The saturation field of a spin-½ Heisenberg strip with two sites, one hexagon and two heptagons per cell

Each cell n ∈ ℤ has spins aₙ and bₙ of length ½ (ħ = 1), and

H = H₀ − h Sᶻ_total, with H₀ = Σₙ [aₙ·bₙ₊₁ + bₙ·aₙ₊₂ + aₙ·aₙ₊₂].

Bracket h_sat, the least h at which the polarized state is a ground state.

Upper bounds are rounded up.

The polarized state has ⟨H₀⟩ = 0.75 per cell. A magnon (one spin lowered by a step) of momentum k costs an eigenvalue of h + T, where the Hermitian matrix T has

T_aa = −2 + cos 2k, T_bb = −1, T_ab = 0.5 (e^(ik) + e^(−2ik)).

With u = cos k, det(h + T) = h² + 2u²h − 4h − 2u³ − 2u² + 1.5u + 2.5. This is h(h − 2) at k = 0 and (h − 1)² at k = π. Over all k, the largest root in h occurs at k ≈ 0.548π. Below it a magnon lowers the energy, so h_sat ≥ h₁ ≈ 3.271237.

For each spin let ν = ½ − Sᶻ and β = S⁺. Then, summing the quadratic form over sites, H = const + β†(h + T)β + V, with

V = Σₙ [ν(aₙ)ν(bₙ₊₁) + ν(bₙ)ν(aₙ₊₂) + ν(aₙ)ν(aₙ₊₂)].

Every part is nonnegative at h₁, so h_sat = h₁ exactly.

For comparison, H is the sum of the translates of

K = a₁·b₂ + b₁·a₃ + a₁·a₃ − h[(1/3) (aᶻ₁ + aᶻ₂ + aᶻ₃) + (1/2) (bᶻ₁ + bᶻ₂)],

whose polarized state lies below all its states with 1, 2, 3 and 4 magnons beyond h ≈ 4.886001, 2.909, 2.053 and 1.041 respectively (no larger number needs more than the highest of these), so h_sat ≤ 4.88601. Adding to K the best terms that cancel between translates gives 3.27124.

With coupling g on aₙ·aₙ₊₂, the cluster a₁…a₄ confirms each h₁ as h_sat to 0.00001:

g | h₁ | reached at
−1 | 2 | k = 0
0.25 | 2.2181 | k ≈ 0.634π
0.5 | 2.5054 | k ≈ 0.600π
1.5 | 4.1757 | k ≈ 0.524π
2 | 5.1293 | k ≈ 0.514π
3 | 7.0847 | k ≈ 0.507π